Seven quantum particles joined as a network of 9 bonds: bounds from springs

Seven distinguishable particles of mass 1 move in the two-dimensional continuum at zero total momentum. They are bonded along 12, 15, 23, 24, 25, 26, 27, 34, 45, and H = Σpᵢ²/2mᵢ + Σ_bonds v(r), with ħ = 1. Bound the ground-state energy E for v = −1/√r and v = r^(3/2).

Bounds are rounded outwards (lower ones down, upper ones up), and the constants in their formulas in the safe direction. Percentages come from the printed numbers.

If the kinetic energy is at least Σap², with each p conjugate to its bond, then E is at least the sum of the lowest levels e(a) of ap² + v. The naive split divides each particle's 1/2m equally among its bonds. Any springs kr²/2 on the bonds give a split that wastes nothing: if their ground state has ⟨r²⟩ = D on a bond, then a = kD²/2 and p = Σₗ⟨rₗ·r⟩pₗ/⟨r²⟩ (optimized Hall–Post). In the tables D, a and e are rounded down in turn, and sums count each bond of a row. For k = 1 the normal modes' z = ω² solve (z − 1)²(z − 3)(z − 7)(z² − 6z + 7) = 0, and are 1, 1, 1.59, 3, 4.41, 7, so Σω = ΣD ≈ 9.74.
bonds | naive a | D | a
12, 23 | 1/4 + 1/12 = 1/3 | 1.042386 | 0.543284
15, 34 | 1/4 + 1/6 = 5/12 | 1.099904 | 0.604894
24, 25 | 1/12 + 1/6 = 1/4 | 0.929906 | 0.432362
26, 27 | 1/12 + 1/2 = 7/12 | 1.274291 | 0.811908
45 | 1/6 + 1/6 = 1/3 | 1.045107 | 0.546124

For v = −1/√r, scaling gives e(a) ≥ −0.645655/a^(1/3). The best springs obey k ∝ 1/D^(5/4), solved by iteration (0.06 s) and rounded.
bond | naive e | e at k = 1 | tuned k | D | a | e
12 (×2) | −0.9312 | −0.7913 | 0.81 | 1.1623 | 0.5471 | −0.7895
15 (×2) | −0.8645 | −0.7635 | 0.76 | 1.2276 | 0.5726 | −0.7776
24 (×2) | −1.0250 | −0.8539 | 1 | 0.9847 | 0.4848 | −0.8219
26 (×2) | −0.7728 | −0.6921 | 0.46 | 1.8365 | 0.7757 | −0.7027
45 | −0.9312 | −0.7899 | 0.86 | 1.1114 | 0.5311 | −0.7973
Summing over bonds gives E ≥ −8.1182 (naive), −6.9915 (k = 1) and −6.9807 (tuned k). Parabolas α + 0.166 kr²/2 that touch v lie above it, so envelope theory gives Σα + Σω ≤ −8.5155 + 8.3640 × √0.166, and E ≤ −5.1077. A Gaussian with variances sD has ⟨H⟩ ≤ 2.0910/s − 8.7854/s^(1/4), so E ≤ −6.6978 at s = 0.937. Write it as exp(−ρ²/4s). Any function of this hyperradius ρ sees at most −0.69700∇² − 15.913/√ρ in 12 dimensions, the operator that reproduces those terms, so E ≤ −6.7523.
Thus −6.9807 ≤ E ≤ −6.7523. Relative to the best upper bound, the three splits fall short by 20%, 3.5% and 3.4%, and the envelope misses by 24%. Tuning the springs closes 5% of the gap left at k = 1.

For v = r^(3/2), scaling gives e(a) ≥ 1.88446 a^(3/7). The best springs obey k ∝ 1/D^(1/4), solved by iteration (0.06 s) and rounded.
bond | naive e | e at k = 1 | tuned k | D | a | e
12 (×2) | 1.176 | 1.45086 | 0.97 | 1.058762 | 0.543673 | 1.45131
15 (×2) | 1.294 | 1.51922 | 0.96 | 1.118315 | 0.600301 | 1.51426
24 (×2) | 1.040 | 1.31559 | 1 | 0.938330 | 0.440231 | 1.32580
26 (×2) | 1.495 | 1.72347 | 0.92 | 1.325591 | 0.808308 | 1.72019
45 | 1.176 | 1.45411 | 0.97 | 1.057292 | 0.542165 | 1.44958
Summing over bonds gives E ≥ 11.186 (naive), 13.47239 (k = 1) and 13.47270 (tuned k). Parabolas α + 1.62 kr²/2 that touch v lie above it, so envelope theory gives Σα + Σω ≤ 2.008 + 9.543 × √1.62, and E ≤ 14.155. A Gaussian with variances sD has ⟨H⟩ ≤ 2.38563/s + 14.9664 s^(3/4), so E ≤ 13.487 at s = 0.413. Functions of its hyperradius see at most −0.795210∇² + 2.35732 ρ^(3/2) in 12 dimensions, so E ≤ 13.484.
Thus 13.47270 ≤ E ≤ 13.484. Relative to the best upper bound, the three splits fall short by 17%, 0.086% and 0.084%, and the envelope misses by 5.0%. Tuning the springs closes 3% of the gap left at k = 1.